An electron and a repulsive charge in a hard sphere with a field gradient and a magnetic field

In atomic units and without spin, H = ½(p + A)² + 1/r + 0.9(2z² − x² − y²), with A = (−y, x, 0), in the continuum ball r < 2, with ψ = 0 at its wall. Enclose E, the lowest level with L_z = 0 and even parity in z. Levels are counted within that sector.

Bounds are rounded outwards (lower ones and floors down, upper ones up). Gaps come from the printed numbers.

Split off U = 0.9(2z² − x² − y²) + 0.5(x² + y²), which is at least −3.6 in the ball. The rest, including L_z, separates, and local energies bound its first levels:
level | orbital | at least | with U = −3.6
1 | 1s | 2.363 | −1.237
2 | 3d | 4.961 | 1.361
3 | 2s | 6.433 | 2.833
4 | 5g | 9.087 | 5.487
5 | 4d | 11.351 | 7.751

Try f = (2 − r)Y(0, 0), where Y(ℓ, m) are normalized spherical harmonics with Condon–Shortley signs.
  (2z² − x² − y²)Y(0, 0) = r²[(2√5/5)Y(2, 0)], and ⟨r²⟩ = 8/7.
  (x² + y²)Y(0, 0) = r²[(2/3)Y(0, 0) − (2√5/15)Y(2, 0)], and ⟨r²⟩ = 8/7.
With ⟨½p²⟩ = 5/4 and ⟨1/r⟩ = 5/4, E ≤ 1.25 + 1.25 + 8/21 ≤ 2.881, and the variance is 2.523. Temple's bound E ≥ ⟨H⟩ − variance/(ρ − ⟨H⟩) needs a floor ρ under level 2 but above ⟨H⟩, and 1.361 is too low.

To raise it, replace U by sU − 3.6(1 − s), so that every level rises with s. A floor ρ for one level then stays valid at larger s. There, each negative root of (H − ρ)v = μ(H − ρ)²v in a basis gives a floor ρ + 1/μ for one of the levels below (Lehmann). With 56 polynomials, and each s chosen beforehand from their Ritz values:
s | floor used | new floors, from level 1 | seconds, given the matrices
0.4 | 7.751 for level 5 | 0.326, 3.266, 4.498, 7.501 | 0.003
1 | 7.501 for level 4 | 2.538, 5.767, 7.239 | 0.002
With ρ = 5.767 as the floor for level 2, the single function f gives E ≥ 2.8810 − 2.523/2.886 ≥ 2.00. Four orthogonal functions, each normalized, do better:
function | row of H | row of H² | coefficient
(2 − r)Y(0, 0) | 2.881, −0.409, 0.905, 0 | 10.823, −6.815, 8.791, 2.362 | 15
(2 − r)(r − 1)Y(0, 0) | −0.409, 7.444, 0.958, 0.662 | −6.815, 79.998, 14.623, 17.664 | 2
r²(2 − r)Y(2, 0) | 0.905, 0.958, 6.782, 2.002 | 8.791, 14.623, 59.324, 68.884 | −4
r²(2 − r)(r − 7/5)Y(2, 0) | 0, 0.662, 2.002, 14.322 | 2.362, 17.664, 68.884, 319.419 | 1
That mixture has ⟨H⟩ ≈ 638.999/246 ≈ 2.598, ⟨H²⟩ ≈ 1916.426/246 ≈ 7.790 and variance 1.04, so 2.26 ≤ E ≤ 2.60.

Lehmann's lower bound is Temple's for the best mixture. Here it and Ritz's upper bound use polynomials in r, x, y and z that vanish at the wall, and Δ ≈ 3.23 is the distance to level 2.
degree | functions | Lehmann from 5.767 | Ritz | gap/Δ | seconds, given the matrices
1 | 1 | 2.00 | 2.89 | 0.28 | 0.003
2 | 2 | 2.13 | 2.85 | 0.22 | 0.003
3 | 4 | 2.513 | 2.569 | 0.017 | 0.003
4 | 6 | 2.529 | 2.551 | 0.0068 | 0.003
5 | 9 | 2.5374 | 2.5405 | 9.6e-4 | 0.003
7 | 16 | 2.538554 | 2.538630 | 2.4e-5 | 0.004
9 | 25 | 2.5385865 | 2.5385904 | 1.2e-6 | 0.005
11 | 36 | 2.538589940 | 2.538589966 | 8.0e-9 | 0.004
The first floor, 1.361, is below E itself.

The best function has ⟨2z² − x² − y²⟩ ≈ −0.617 (f has 0) and ⟨x² + y²⟩ ≈ 1.10 (f has 0.762), and its largest weights are 0.9324 on Y(0, 0), 0.0663 on Y(2, 0), 0.0012 on Y(4, 0) and 1.1e-5 on Y(6, 0) (uncertified).

Scaling the applied fields:
factor | steps in s | level 2's floor before | after | lower | upper
0.1 | 1 | 4.601 | 5.053 | 2.36289 | 2.36290
0.3 | 1 | 3.881 | 5.228 | 2.36303 | 2.36304
0.7 | 2 | 2.441 | 5.537 | 2.41710 | 2.41711
1 | 2 | 1.361 | 5.767 | 2.53858 | 2.53859
1.3 | 3 | 0.281 | 6.037 | 2.74470 | 2.74471